Ground-state bootstrap of coupled anharmonic modes

On the whole of ℝ², with ħ = 1, H = ½(p_x² + p_y²) + V and
  V = x⁴ − 2y² + 0.5y⁴ − xy + 0.5xy².
Bound the ground energy E₀ on both sides.

Bounds, including derived ones, are rounded outwards (lower ones down, upper ones up). Widths and growth factors come from the printed numbers, and keep two significant digits.

The partial derivatives of V are
  V_x = 4x³ + 0.5y² − y
  V_y = 2y³ + xy − x − 4y
Stationarity, ⟨[H, O]⟩ = 0, gives
  O = xp_x: ⟨p_x²⟩ = 4⟨x⁴⟩ + 0.5⟨xy²⟩ − ⟨xy⟩
  O = yp_y: ⟨p_y²⟩ = 2⟨y⁴⟩ + ⟨xy²⟩ − ⟨xy⟩ − 4⟨y²⟩
  O = p_x: 4⟨x³⟩ + 0.5⟨y²⟩ − ⟨y⟩ = 0
  O = p_y: 2⟨y³⟩ + ⟨xy⟩ − ⟨x⟩ − 4⟨y⟩ = 0
So E₀ = ⟨ε⟩, with ε = 3x⁴ + 1.5y⁴ + 1.25xy² − 2xy − 4y².

Every state has ⟨O†O⟩ ≥ 0, and the ground state also has ⟨O†[H, O]⟩ ≥ 0, as O cannot lower its energy. For O = ∂_x + W, with a polynomial W, these are ⟨P⟩ ≥ 0 and ⟨N⟩ ≥ 0, where
  P = xV_x + W² − W_x, N = ½V_xx − 2WV_x + 0.5|∇W|², and likewise in the other variables.

From below:
  O = ∂_x + 0.1 + 1.3x − 0.5y − 0.7x² + 0.2y²: P₁ = 4.49x⁴ − 0.28x²y² + 0.04y⁴ − 1.82x³ + 0.7x²y + 1.02xy² − 0.2y³ + 1.55x² − 2.3xy + 0.29y² + 1.66x − 0.1y − 1.29
  O = ∂_y + 0.8 − 0.8x + 0.4y − 0.8x² − 0.2y²: P₂ = 0.64x⁴ + 0.32x²y² + 2.04y⁴ + 1.28x³ − 0.64x²y + 1.32xy² − 0.16y³ − 0.64x² − 1.64xy − 4.16y² − 1.28x + 1.04y + 0.24
  ε − 0.5P₁ − 0.5P₂ = 0.435x⁴ − 0.02x²y² + 0.46y⁴ + 0.27x³ − 0.03x²y + 0.08xy² + 0.18y³ − 0.455x² − 0.03xy − 2.065y² − 0.19x − 0.47y + 0.525
This equals −2.3 + vᵀGv, where the positive pivots of G's Gaussian elimination show that it is a sum of squares:
  v = (y², x², y, x, 1), G = [0.46, −0.01, 0.09, 0.04, −1.05; −0.01, 0.435, −0.015, 0.135, −0.288; 0.09, −0.015, 0.035, −0.015, −0.235; 0.04, 0.135, −0.015, 0.121, −0.095; −1.05, −0.288, −0.235, −0.095, 2.825], pivots ≈ 0.46, 0.43, 0.017, 0.054, 0.070
Hence E₀ ≥ −2.3.

From above:
  O = ∂_x + 2.6x − 0.1y: N₃ = −20.8x⁴ + 0.8x³y − 2.6xy² + 0.1y³ + 6x² + 5.2xy − 0.2y² + 3.385
  O = ∂_y − 0.1x + 1.1y: N₄ = 0.4xy³ − 4.4y⁴ + 0.2x²y − 2.2xy² − 0.2x² + 1.4xy + 11.8y² + 0.5x − 1.39
  −ε − 0.22N₃ − 0.35N₄ + 0.01V_x = 1.576x⁴ − 0.176x³y − 0.14xy³ + 0.04y⁴ + 0.04x³ − 0.07x²y + 0.092xy² − 0.022y³ − 1.25x² + 0.366xy − 0.081y² − 0.175x − 0.01y − 0.2582
This equals −0.83 + vᵀGv:
  v = (y², xy, x², y, x, 1), G = [0.04, −0.07, −0.0858, −0.011, 0.032, −0.0471; −0.07, 0.1716, −0.088, 0.014, −0.0781, 0.206; −0.0858, −0.088, 1.576, 0.0431, 0.02, −0.674; −0.011, 0.014, 0.0431, 0.0132, −0.023, −0.005; 0.032, −0.0781, 0.02, −0.023, 0.098, −0.0875; −0.0471, 0.206, −0.674, −0.005, −0.0875, 0.5718], pivots ≈ 0.040, 0.049, 0.24, 0.0095, 0.030, 0.047
Hence E₀ ≤ 0.83.

Give weight 1 to x and y and weight 2 to each momentum. Both conditions, for all O up to a total weight, and stationarity, for products of two such O, form a semidefinite program in the moments. Its least and greatest ⟨H⟩ bound E₀, and its duals are checked exactly. The width between the bounds is relative to the zero-point energy, E₀ − min V ≈ 2.94.

constraints | free moments | lower | upper | width | seconds
⟨V⟩ with position moments only | 14 | −3.7936 | none | — | 0.01
weight 2, without ⟨O†[H, O]⟩ ≥ 0 | 11 | −2.05 | none | — | 0.02
weight 2 (8 operators) | 17 | −2.05 | 0.53 | 0.88 | 0.03
weight 3 (16 operators) | 35 | −0.940 | 0.12 | 0.36 | 0.1
weight 4 (30 operators) | 52 | −0.8525 | −0.15 | 0.24 | 0.4
weight 5 (50 operators) | 85 | −0.850472 | −0.8423 | 0.0028 | 3
weight 6 (80 operators) | 115 | −0.8504094 | −0.850358 | 1.7×10⁻⁵ | 16
weight 7 (120 operators) | 167 | −0.85040815 | −0.85040800 | 5.1×10⁻⁸ | 82

Trial states give E₀ ≤ −0.803 (Hartree product) and E₀ ≤ −0.85040812 (44 oscillator states a variable). The bootstrap's upper bound passes the first at weight 5.

With constraints left out at weight 5, each bound's distance from the opposite end of the best interval, [−0.85040815, −0.85040812], grows by the factor in brackets:

restriction | lower | upper
momenta appear in no product | −0.915 (×1000) | 0.26 (×140)
no product of two momenta | −0.85134 (×15) | −0.16 (×85)
no O above weight 2 mixes variables | −0.85117 (×12) | −0.16 (×85)
⟨O†O⟩ only without momenta | −0.8545 (×64) | −0.39 (×57)
⟨O†O⟩ only to weight 4 | −0.8516 (×19) | −0.51 (×42)

The same constraints bound other means. The further columns are uncertified.

mean of | certified at weight 5 | a loose optimum at weight 2, without ⟨O†[H, O]⟩ ≥ 0 | Hartree product state
x | [−0.6246, −0.6145] | −0.17 | −0.64
y | [−1.394, −1.360] | −0.10 | −1.41
x² | [0.6043, 0.6091] | 0.64 | 0.61
y² | [2.148, 2.165] | 2.30 | 2.19
xy | [0.904, 0.917] | 0.83 | 0.91
x⁴ | [0.7200, 0.7275] | 0.47 | 0.73
p_x² | [1.2571, 1.2632] | 0.78 | 1.30

The covariance of x and y is in [0.033, 0.082], so they are correlated. The variance of x is at least 0.214, so the dipole sum rule makes its polarizability at least 4 × 0.214² ≥ 0.183. The harmonic approximation min V + ½Σω, with min V ≈ −3.794 and ω ≈ 2.82, 3.67, gives −0.549, which is provably too high.